Single positivity conditions for spinless fermions on a triangle with a tail

The c are fermion operators, and n = c†c. There are N particles. Enclose the lowest eigenvalue E₀ of
  H = 2n₁n₂ + 2n₁n₃ + 2n₂n₃ + 4n₃n₄ − (c†₁c₂ − c†₁c₃ − c†₂c₃ + c†₃c₄ + h.c.); N = 2

Bounds are rounded outwards (lower ones down, upper ones up). Percentages come from the rounded numbers as printed.

H is unchanged by complex conjugation and the site permutation (1 2). Average the ground state over the group that these generate, and write ≃ between operators that then have equal means. Then H ≃ −2c†₁c₂ + 4c†₁c₃ − 2c†₃c₄ + 2n₁n₂ + 4n₁n₃ + 4n₃n₄. The aim is to write this as a constant plus positive multiples of operators P with ⟨P⟩ ≥ 0. Below, |A|² is A†A. The standard conditions D, Q and G are A†A for A made of cc, c†c† and c†c, while T1 and T2 are A†A + AA† for ccc and c†cc.

With inequalities on single sites and bonds, the operators are
  P₁ = n₁n₂ (D)
  P₂ = (1 − n₁)(1 − n₂) = 1 − n₁ − n₂ + n₁n₂ ≃ 1 − 2n₁ + n₁n₂ (Q)
  P₃ = |n₁(1 − n₂) − c†₁c₂|² = n₁ + n₂ − 2n₁n₂ − (c†₁c₂ + h.c.) ≃ 2n₁ − 2c†₁c₂ − 2n₁n₂
  P₄ = n₁n₃ (D)
  P₅ = (1 − n₁)(1 − n₃) = 1 − n₁ − n₃ + n₁n₃ (Q)
  P₆ = |n₁(1 − n₃) + c†₁c₃|² = n₁ + n₃ − 2n₁n₃ + (c†₁c₃ + h.c.) ≃ n₁ + n₃ + 2c†₁c₃ − 2n₁n₃
  P₇ = n₃n₄ (D)
  P₈ = (1 − n₃)(1 − n₄) = 1 − n₃ − n₄ + n₃n₄ (Q)
  P₉ = |n₃(1 − n₄) − c†₃c₄|² = n₃ + n₄ − 2n₃n₄ − (c†₃c₄ + h.c.) ≃ n₃ + n₄ − 2c†₃c₄ − 2n₃n₄
Then H ≃ 3P₁ + P₂ + P₃ + 6P₄ + 2P₅ + 2P₆ + 5P₇ + P₈ + P₉ − 4, so E₀ ≥ −4.

Allowing triangles too, the new operators are
  P₁₀ = Σn − 2 ≃ −2 + 2n₁ + n₃ + n₄ (mean 0)
  P₁₁ = |2n₃(1 − n₄) − c†₃c₄|² = 4n₃ + n₄ − 5n₃n₄ − (2c†₃c₄ + h.c.) ≃ 4n₃ + n₄ − 4c†₃c₄ − 5n₃n₄
  P₁₂ = |c₁ + c₂ + 2c₃|² = n₁ + n₂ + 4n₃ + (c†₁c₂ + 2c†₁c₃ + 2c†₂c₃ + h.c.) ≃ 2n₁ + 4n₃ + 2c†₁c₂ + 8c†₁c₃
  P₁₃ = |2c†₁ + 2c†₂ − c†₃|² = 9 − 4n₁ − 4n₂ − n₃ − (4c†₁c₂ − 2c†₁c₃ − 2c†₂c₃ + h.c.) ≃ 9 − 8n₁ − n₃ − 8c†₁c₂ + 8c†₁c₃
  P₁₄ = n₁n₂n₃ + (1 − n₁)(1 − n₂)(1 − n₃) = 1 − n₁ − n₂ − n₃ + n₁n₂ + n₁n₃ + n₂n₃ ≃ 1 − 2n₁ − n₃ + n₁n₂ + 2n₁n₃ (T1)
Then 10H ≃ 30P₇ + 35P₈ + 30P₁₀ + 5P₁₁ + 2P₁₂ + 3P₁₃ + 20P₁₄ − 22, so E₀ ≥ −11/5 = −2.2.

For an upper bound, take the state (unnormalized; a ket lists its sites' occupations, and its own creation operators stand in the order of those sites):
  |1010⟩ + 3|1001⟩ + |0110⟩ + 3|0101⟩ − |0011⟩ on sites 1, 2, 3 and 4, with ⟨c†₁c₂⟩ = 10/21, ⟨c†₁c₃⟩ = ⟨c†₂c₃⟩ = −1/7, ⟨c†₃c₄⟩ = 2/7, ⟨n₁n₂⟩ = 0, ⟨n₁n₃⟩ = ⟨n₂n₃⟩ = ⟨n₃n₄⟩ = 1/21
This gives −2·(10/21) + 4·(−1/7) − 2·(2/7) = −44/21 from the hopping and 8·(1/21) = 8/21 from the interaction. So ⟨H⟩ = −12/7 ≤ −1.7142.

Hence −2.2 ≤ E₀ ≤ −1.7142, a gap of 23% of the energy that the trial state gains by hopping (2.095). Numerically (uncertified) E₀ ≈ −1.7177, so the lower bound has over 99% of the slack.